Sharing out the kinetic energy in Li₂HeH₂⁹⁺ as a piece of the diamond lattice

Nuclei 1–5, of charges 1, 3, 1, 3, 2, are fixed at (0,1,2), (1,0,1), (2,1,0), (3,2,1) and (4,3,0), in units of 0.6/√3. An electron in ℝ³, at distances r₁, …, r₅ from them, has H = −½Δ − 1/r₁ − 3/r₂ − 1/r₃ − 3/r₄ − 2/r₅ in atomic units. How well do fragments of fewer than 5 nuclei bound its ground energy E from below?

Bounds are rounded outwards (lower ones down, upper ones up). Gaps, and the percentages of them closed, come from the printed bounds.

The point group is C₁, and no two sites are equivalent. The distances are
site | to 1 | to 2 | to 3 | to 4 | to 5
1 | 0 | 0.6 | 0.980 | 1.15 | 1.70
2 | 0.6 | 0 | 0.6 | 0.980 | 1.51
3 | 0.980 | 0.6 | 0 | 0.6 | 0.980
4 | 1.15 | 0.980 | 0.6 | 0 | 0.6
5 | 1.70 | 1.51 | 0.980 | 0.6 | 0

If H is an average of Hamiltonians with charges on fewer sites, E is at least the average of their ground energies, since H's ground state is a trial state for each of these fragments. Single atoms do best with charge 10 each and the weights 1/10, 3/10, 1/10, 3/10 and 1/5, which gives E ≥ −50. For more sites, a search with linear programs picks weights, and charges in steps of 0.5. Beyond pairs it skips some sets of sites, favouring the most spread out. Pairs are certified in spheroidal coordinates, larger fragments by Birman–Schwinger.

With nearest-neighbour pairs:
−½Δ − 4/r₁ − 6/r₂ (sites 0.6 apart) ≥ −25.03, weight 1/4
−½Δ − 6/r₂ − 4/r₃ (sites 0.6 apart) ≥ −25.03, weight 1/4
−½Δ − 6/r₄ − 4/r₅ (sites 0.6 apart) ≥ −25.03, weight 1/2
The charges add up: (1/4)(4) = 1 on {1}; (1/4)(6) + (1/4)(6) = 3 on {2}; (1/4)(4) = 1 on {3}; (1/2)(6) = 3 on {4}; (1/2)(4) = 2 on {5}. So E ≥ −(1/4)(25.03) − (1/4)(25.03) − (1/2)(25.03) ≥ −25.03.

With all pairs:
−½Δ − 5/r₁ − 5/r₄ (sites 1.15 apart) ≥ −17.22, weight 1/5
−½Δ − 5/r₂ − 5/r₄ (sites 0.980 apart) ≥ −18.26, weight 2/5
−½Δ − 5/r₂ − 5/r₅ (sites 1.51 apart) ≥ −15.91, weight 1/5
−½Δ − 5/r₃ − 5/r₅ (sites 0.980 apart) ≥ −18.26, weight 1/5
The charges add up: (1/5)(5) = 1 on {1}; (2/5)(5) + (1/5)(5) = 3 on {2}; (1/5)(5) = 1 on {3}; (1/5)(5) + (2/5)(5) = 3 on {4}; (1/5)(5) + (1/5)(5) = 2 on {5}. So E ≥ −(1/5)(17.22) − (2/5)(18.26) − (1/5)(15.91) − (1/5)(18.26) ≥ −17.59.

With triples:
−½Δ − 2/r₁ − 3.5/r₂ − 4/r₄ (sites 0.6, 1.15, 0.980 apart) ≥ −14.36, weight 1/58
−½Δ − 4/r₁ − 3.5/r₃ − 3.5/r₄ (sites 0.980, 1.15, 0.6 apart) ≥ −17.31, weight 7/29
−½Δ − 3.5/r₂ − 3/r₃ − 4/r₅ (sites 0.6, 1.51, 0.980 apart) ≥ −15.25, weight 3/58
−½Δ − 4/r₂ − 3/r₄ − 2.5/r₅ (sites 0.980, 1.51, 0.6 apart) ≥ −13.42, weight 14/29
−½Δ − 4/r₂ − 3/r₄ − 3/r₅ ≥ −14.16, weight 5/29
−½Δ − 4/r₂ − 3.5/r₄ − 2/r₅ ≥ −13.97, weight 1/29
The charges add up: (1/58)(2) + (7/29)(4) = 1 on {1}; (1/58)(3.5) + (3/58)(3.5) + (14/29)(4) + (5/29)(4) + (1/29)(4) = 3 on {2}; (7/29)(3.5) + (3/58)(3) = 1 on {3}; (1/58)(4) + (7/29)(3.5) + (14/29)(3) + (5/29)(3) + (1/29)(3.5) = 3 on {4}; (3/58)(4) + (14/29)(2.5) + (5/29)(3) + (1/29)(2) = 2 on {5}. So E ≥ −(1/58)(14.36) − (7/29)(17.31) − (3/58)(15.25) − (14/29)(13.42) − (5/29)(14.16) − (1/29)(13.97) ≥ −14.62.

With quadruples:
−½Δ − 2.5/r₁ − 2.5/r₂ − 3/r₄ − 2/r₅ (sites 0.6, 1.15, 1.70, 0.980, 1.51, 0.6 apart) ≥ −12.95, weight 2/5
−½Δ − 3/r₂ − 1.5/r₃ − 3/r₄ − 1.5/r₅ (sites 0.6, 0.980, 1.51, 0.6, 0.980, 0.6 apart) ≥ −13.02, weight 1/5
−½Δ − 3.5/r₂ − 1.5/r₃ − 3/r₄ − 2/r₅ ≥ −14.56, weight 1/5
−½Δ − 3.5/r₂ − 2/r₃ − 3/r₄ − 2.5/r₅ ≥ −16.32, weight 1/5
The charges add up: (2/5)(2.5) = 1 on {1}; (2/5)(2.5) + (1/5)(3) + (1/5)(3.5) + (1/5)(3.5) = 3 on {2}; (1/5)(1.5) + (1/5)(1.5) + (1/5)(2) = 1 on {3}; (2/5)(3) + (1/5)(3) + (1/5)(3) + (1/5)(3) = 3 on {4}; (2/5)(2) + (1/5)(1.5) + (1/5)(2) + (1/5)(2.5) = 2 on {5}. So E ≥ −(2/5)(12.95) − (1/5)(13.02) − (1/5)(14.56) − (1/5)(16.32) ≥ −13.96.

All 5 nuclei together, with 8 Sturmian shells each, give −13.80 ≤ E ≤ −13.68 in 1.3 s. Gaps are measured from −13.68.
fragments | site sets tried | lower | gap/(−E) | previous gap closed | added time
atoms | 5 | −50 | 265% | – | –
nearest-neighbour pairs | 4 | −25.03 | 83% | 69% | 0.4 s
all pairs | 10 | −17.59 | 29% | 66% | 0.7 s
triples | 7 | −14.62 | 6.9% | 76% | 15 s
quadruples | 4 | −13.96 | 2.0% | 70% | 44 s

By weight, the chosen pairs are 1.12 apart, against 0.970 over all 10 pairs. Searching again without one pair takes −17.59 to −21.92 for {2,4}, −18.02 for {3,5}, −17.71 for {1,4} and −17.71 for {2,5}. The pair bound lets each fragment choose its own state, with these uncertified moments:
state | ⟨−½Δ⟩ | ⟨1/r⟩ at 1 | ⟨1/r⟩ at 2 | ⟨1/r⟩ at 3 | ⟨1/r⟩ at 4 | ⟨1/r⟩ at 5
{1,4}, charges 5, 5 | 11.3 | 2.86 | – | – | 2.86 | –
{2,4}, charges 5, 5 | 11.0 | – | 2.93 | – | 2.93 | –
{2,5}, charges 5, 5 | 12.1 | – | 2.80 | – | – | 2.80
{3,5}, charges 5, 5 | 11.0 | – | – | 2.93 | – | 2.93
all 5 | 4.9 | 1.08 | 1.60 | 1.92 | 2.68 | 1.41
On average they pay 11.3 of kinetic energy for 28.9 of attraction, where the real state pays 4.9 for 18.6.

The nuclei repel by at least 45.01, so the −25.03 from nearest-neighbour pairs, unlike the atoms' bound, puts this geometry above −4.5, the energy of Li²⁺ and 4 distant bare nuclei.